Building the Kantorovich potential of four electrons on 12 sites of a triangular lattice

A finite lattice model has four electrons, at most one per site. Along two unit vectors at 60°, the sites are A (2,0), B (4,0), C (1,1), D (2,1), E (3,1), F (4,1), G (0,2), H (1,2), J (2,2), K (3,2), L (4,2), M (3,3):

    A   B
   C D E F
  G H J K L
         M

The softened Coulomb pair energy 200/√(r² + 1) is rounded to w = 141, 100, 89, 71, 63, 55, 53, 49 at squared distances r² = 1, 3, 4, 7, 9, 12, 13, 16. The mean occupations are ρ = A 0.2, B 0.4, C 0.4, D 0.2, E 0.4, F 0.4, G 0.2, H 0.4, J 0.2, K 0.4, L 0.4, M 0.4. A plan is a mixture of configurations (lists of occupied sites) with these means, and V is the least mean repulsion of any plan. No quantum state with these occupations has less.

The pair energies are
   B   C   D   E   F   G   H   J   K   L   M
A 89 141 141 100  71  89 100  89  71  55  53
B     71 100 141 141  55  71  89 100  89  71
C        141  89  63 141 141 100  71  53  55
D            141  89 100 141 141 100  71  71
E                141  71 100 141 141 100  89
F                     53  71 100 141 141 100
G                        141  89  63  49  53
H                            141  89  63  71
J                                141  89 100
K                                    141 141
L                                        141

Given any potential u on the sites, call a configuration's repulsion minus its sum of u its net energy. If c is the lowest of the 495 net energies, averaging gives V ≥ c + Σ u_i ρ_i. Start from the Hartree potential Σ_{j≠i} w_ij ρ_j, rounded: u = A 336, B 340, C 322, D 418, E 411, F 382, G 306, H 347, J 424, K 405, L 344, M 323. The lowest is DFGK, with c = 546 − 418 − 382 − 306 − 405 = −965, so V ≥ −965 + 1446.4 = 481.4.

If every lowest configuration has at most k electrons in a set S, but ρ(S) > k, raising u on S by δ gains δ(ρ(S) − k), until a fuller configuration ties. Each step scans many sets for an S with a large gain. It lists the configurations that are lowest, then one that ties with them soonest and its present net energy.
1. S = BCEFHKLM has ρ = 3.2 but gets 2 from DFGK. BCJL has 3 there, at 491 − 340 − 322 − 424 − 344 = −939, so δ = 26. Now u = (336, 366, 348, 418, 437, 408, 306, 373, 424, 431, 370, 349), c = −1017, V ≥ 512.6.
2. S = BEHKM has ρ = 2 but gets 1 from BCJL, DFGK. EFHM has 3 there, at 572 − 437 − 408 − 373 − 349 = −995, so δ = 22/2 = 11. Now u = (336, 377, 348, 418, 448, 408, 306, 384, 424, 442, 370, 360), c = −1028, V ≥ 523.6.
3. S = KLM has ρ = 1.2 but gets 1 from BCJL, DFGK, EFHM. BHKL has 2 there, at 553 − 377 − 384 − 442 − 370 = −1020, so δ = 8. Now u = (336, 377, 348, 418, 448, 408, 306, 384, 424, 450, 378, 368), c = −1036, V ≥ 525.2.
4. S = AEGJKLM has ρ = 2.2 but gets 2 from BCJL, BHKL, BHKM, DFGK, EFHM. AHKL has 3 there, at 519 − 336 − 384 − 450 − 378 = −1029, so δ = 7. Now u = (343, 377, 348, 418, 455, 408, 313, 384, 431, 457, 385, 375), c = −1050, V ≥ 526.6.
5. S = ABDE has ρ = 1.2 but gets 1 from AHKL, BCJL, BHKL, BHKM, CEKL, DFGK, EFHM. AEHL has 2 there, at 518 − 343 − 455 − 384 − 385 = −1049, so δ = 1. Now u = (344, 378, 348, 419, 456, 408, 313, 384, 431, 457, 385, 375), c = −1051, V ≥ 526.8.
6. S = ACDM has ρ = 1.2 but gets at most 1 from AEHL, AHKL, BCJL, BHKL, BHKM, CEKL, DFGK, EFHM. CEFM has 2 there, at 537 − 348 − 456 − 408 − 375 = −1050, so δ = 1. Now u = (345, 378, 349, 420, 456, 408, 313, 384, 431, 457, 385, 376), c = −1052, V ≥ 527.

The lowest configurations can now be mixed into ρ, and such a plan attains the bound:
probability | configuration | repulsion | sum of u
0.2 | AEHL | 100 + 100 + 55 + 100 + 100 + 63 = 518 | 1570
0.2 | BCJL | 71 + 89 + 89 + 100 + 53 + 89 = 491 | 1543
0.2 | BHKM | 71 + 100 + 71 + 89 + 71 + 141 = 543 | 1595
0.2 | CEFM | 89 + 63 + 55 + 141 + 89 + 100 = 537 | 1589
0.2 | DFGK | 89 + 100 + 100 + 53 + 141 + 63 = 546 | 1598
Hence V = 0.2·518 + 0.2·491 + 0.2·543 + 0.2·537 + 0.2·546 = 527, which is 196 below the mean field, Σ_{i<j} w_ij ρ_i ρ_j = 723. Relative to that 196, the gap was 23% initially, 7.3% after step 1, 0.92% after step 3 and 0.10% after step 5.

Since c doesn't depend on ρ, the same u is a tangent bound for every other density:
charge moved | tangent bound | exact | an optimal plan
0.2 from A to J | 527 + 0.2·86 = 544.2 | 544.8 | 0.2 BCJL + 0.2 BHKM + 0.2 CEJL + 0.2 DFGK + 0.2 EFHM
0.2 from D to C | 527 − 0.2·71 = 512.8 | 519 | 0.2 AFHK + 0.2 BCKM + 0.2 BGJL + 0.2 CEFM + 0.2 CEHL
0.2 from G to H | 527 + 0.2·71 = 541.2 | 543 | 0.2 AFHK + 0.2 BCJL + 0.2 BEHM + 0.2 CEKL + 0.2 DFHM
0.2 from L to M | 527 − 0.2·9 = 525.2 | 525.8 | 0.2 AFHK + 0.2 BCJL + 0.2 BEHM + 0.2 CEKM + 0.2 DFGM